Charge transfer with four strictly correlated electrons on 8 sites of a triangular lattice

A finite lattice model has four electrons, at most one per site. Along two unit vectors at 60°, the sites are A (0,0), B (1,0), C (0,1), D (1,1), E (5,0), F (4,1), G (5,1), H (4,2):

  A B       E
   C D     F G
            H

The Coulomb pair energy 60/r is rounded to w = 60, 35, 20, 17, 15, 14, 13, 12, 11, 11 at squared distances r² = 1, 3, 9, 13, 16, 19, 21, 25, 28, 31. For 0 ≤ x ≤ 0.8 the mean occupations are ρ = A 0.5, B 0.3, C 1 − x, D 0.8 − x, E 0.6, F 0.2 + x, G 0.2 + x, H 0.4. A plan is a mixture of configurations (lists of occupied sites) with these means, and V(x) is the least mean repulsion of any plan.

The pair energies are
   B  C  D  E  F  G  H
A 60 60 35 12 13 11 11
B    60 60 15 17 13 14
C       60 13 15 12 13
D          17 20 15 17
E             60 60 35
F                60 60
G                   60

Lower bounds. For a potential u on the sites, let c be the least of repulsion minus summed u over the 70 configurations. Averaging over a plan gives V(x) ≥ c + Σ u_i ρ_i(x), a line of slope u_F + u_G − u_C − u_D. Each u below is optimal at the stated x, and a configuration that attains c is in brackets.
1. At x = 0, u = (42, 69, 70, 74, 24, 30, 20, 0) has c = 197 − 210 = −13 (ACDE) and Σuρ = 195.3 − 94x, so V ≥ 182.3 − 94x.
2. At x = 0.8, u = (10, 19, 14, 0, 62, 89, 86, 61) has c = 154 − 185 = −31 (ADFG) and Σuρ = 121.3 + 161x, so V ≥ 90.3 + 161x.
3. Lines 1 and 2 cross at x ≈ 0.36, where u = (0, 6, 27, 10, 48, 52, 46, 23) has c = 173 − 127 = 46 (ACEF) and Σuρ = 94.4 + 61x, so V ≥ 140.4 + 61x.
4. Lines 1 and 3 cross at x ≈ 0.27, where u = (40, 46, 68, 51, 24, 29, 22, 0) has c = 193 − 181 = 12 (ACDG) and Σuρ = 167.2 − 68x, so V ≥ 179.2 − 68x.
5. Lines 2 and 3 cross at x ≈ 0.50, where u = (9, 18, 14, 0, 61, 65, 62, 38) has c = 150 − 132 = 18 (ADEG) and Σuρ = 101.1 + 113x, so V ≥ 119.1 + 113x.
6. Lines 1 and 4 cross at x ≈ 0.12, where u = (41, 48, 69, 53, 23, 30, 20, 0) has c = 203 − 193 = 10 (ACDF) and Σuρ = 170.1 − 72x, so V ≥ 180.1 − 72x.
7. Lines 3 and 4 cross at x ≈ 0.30, where u = (0, 6, 28, 11, 47, 52, 45, 23) has c = 173 − 127 = 46 (ACEF) and Σuρ = 95.4 + 58x, so V ≥ 141.4 + 58x.
8. Lines 3 and 5 cross at x ≈ 0.41, where u = (12, 18, 17, 0, 60, 64, 61, 38) has c = 144 − 127 = 17 (ACEH) and Σuρ = 104.6 + 108x, so V ≥ 121.6 + 108x.
9. Lines 2 and 5 cross at x = 0.6, where u = (11, 19, 15, 0, 62, 88, 86, 61) has c = 154 − 185 = −31 (ADFG) and Σuρ = 122.6 + 159x, so V ≥ 91.6 + 159x.
10. Lines 4 and 6 cross at x ≈ 0.23, where u = (41, 48, 69, 53, 25, 30, 22, 0) has c = 193 − 185 = 8 (ACDG) and Σuρ = 171.7 − 70x, so V ≥ 179.7 − 70x.
11. Lines 5 and 9 cross at x ≈ 0.60, where u = (11, 19, 15, 0, 62, 66, 64, 39) has c = 150 − 137 = 13 (ADEG) and Σuρ = 105 + 115x, so V ≥ 118 + 115x.

Upper bounds. At both ends, and wherever the highest line changes, a plan attains it:
x = 0: 0.2 ACDE + 0.2 ACDF + 0.2 BCEH + 0.2 CDEH + 0.1 ACDG + 0.1 BCDG costs 0.2·197 + 0.2·203 + 0.2·150 + 0.2·155 + 0.1·193 + 0.1·220 = 182.3.
Lines 1 and 6, x = 2.2/22 = 0.1: 0.3 ACDG + 0.3 BCEH + 0.2 CDEF + 0.1 ACDF + 0.1 ADEH costs 0.3·193 + 0.3·150 + 0.2·185 + 0.1·203 + 0.1·127 = 172.9.
Lines 6 and 10, x = 0.4/2 = 0.2: 0.2 ACDG + 0.2 ADEH + 0.2 BCEH + 0.1 ACEF + 0.1 BCFG + 0.1 CDEF + 0.1 CDFG costs 0.2·193 + 0.2·127 + 0.2·150 + 0.1·173 + 0.1·177 + 0.1·185 + 0.1·182 = 165.7.
Lines 10 and 4, x = 0.5/2 = 0.25: 0.25 ADEH + 0.15 ACEF + 0.15 BCEH + 0.15 BCFG + 0.15 CDFG + 0.1 ACDG + 0.05 CDEG costs 0.25·127 + 0.15·173 + 0.15·150 + 0.15·177 + 0.15·182 + 0.1·193 + 0.05·177 = 162.2.
Lines 4 and 7, x = 37.8/126 = 0.3: 0.3 ADEH + 0.3 BCFG + 0.1 ACEF + 0.1 ACEH + 0.1 CDEG + 0.1 CDFG costs 0.3·127 + 0.3·177 + 0.1·173 + 0.1·144 + 0.1·177 + 0.1·182 = 158.8.
Lines 7 and 3, x = 1/3: 1/3 ADEH + 0.3 BCFG + 2/15 CDEG + 0.1 ACFG + 1/15 ACEF + 1/15 CEFH costs (1/3)·127 + 0.3·177 + (2/15)·177 + 0.1·171 + (1/15)·173 + (1/15)·196 = 2411/15.
Lines 3 and 8, x = 18.8/47 = 0.4: 0.3 BCFG + 0.2 ADEG + 0.2 ADEH + 0.2 CEFH + 0.1 ACFG costs 0.3·177 + 0.2·150 + 0.2·127 + 0.2·196 + 0.1·171 = 164.8.
Lines 8 and 5, x = 2.5/5 = 0.5: 0.3 BCFG + 0.2 ADEG + 0.2 AEFH + 0.1 ADFG + 0.1 CEFH + 0.1 CEGH costs 0.3·177 + 0.2·150 + 0.2·191 + 0.1·154 + 0.1·196 + 0.1·193 = 175.6.
Lines 5 and 11, x = 1.1/2 = 0.55: 0.25 AEFH + 0.25 BCFG + 0.15 ADFG + 0.1 ADEG + 0.1 CEFG + 0.1 CEGH + 0.05 BEGH costs 0.25·191 + 0.25·177 + 0.15·154 + 0.1·150 + 0.1·220 + 0.1·193 + 0.05·197 = 181.25.
Lines 11 and 9, x = 26.4/44 = 0.6: 0.2 ADFG + 0.2 AEFH + 0.2 BCFG + 0.1 AEFG + 0.1 BEGH + 0.1 CEFG + 0.1 CEGH costs 0.2·154 + 0.2·191 + 0.2·177 + 0.1·216 + 0.1·197 + 0.1·220 + 0.1·193 = 187.
Lines 9 and 2, x = 1.3/2 = 0.65: 0.2 CEFG + 0.15 ADFG + 0.15 AEFH + 0.15 BCFG + 0.15 BEGH + 0.1 AEFG + 0.1 AFGH costs 0.2·220 + 0.15·154 + 0.15·191 + 0.15·177 + 0.15·197 + 0.1·216 + 0.1·215 = 194.95.
x = 0.8: 0.4 AEFG + 0.3 BFGH + 0.2 CEFG + 0.1 AFGH costs 0.4·216 + 0.3·224 + 0.2·220 + 0.1·215 = 219.1.
Mixing neighbouring plans attains it in between, so V is exact throughout. Its greatest sag below its end-to-end chord is 37.3, and relative to that the largest gap was 38% with 2 lines, 13% with 3 or 4, 1.2% with 5 to 7, 0.27% with 8 and 0.26% with 9 or 10.

At a kink two potentials are optimal, so their difference stops a combination of counts n from fluctuating:
x | slope | in every optimal plan
0.1 | −94 → −72 | n(FGH) − 20n(BD) = −19
0.2 | −72 → −70 | n(EG) = 1
0.25 | −70 → −68 | n(GH) − n(BD) = 0
0.3 | −68 → 58 | n(EFGH) = 2
1/3 | 58 → 61 | n(EG) − n(CD) = 0
0.4 | 61 → 108 | 3n(GH) − 22n(CD) = −19
0.5 | 108 → 113 | n(EFG) − 3n(AC) = −1
0.55 | 113 → 115 | n(AG) − n(D) = 1
0.6 | 115 → 159 | n(FGH) = 2
0.65 | 159 → 161 | n(F) − n(AC) = 0
For any bias b between −68 and 58, V(x) − bx is least at x = 0.3.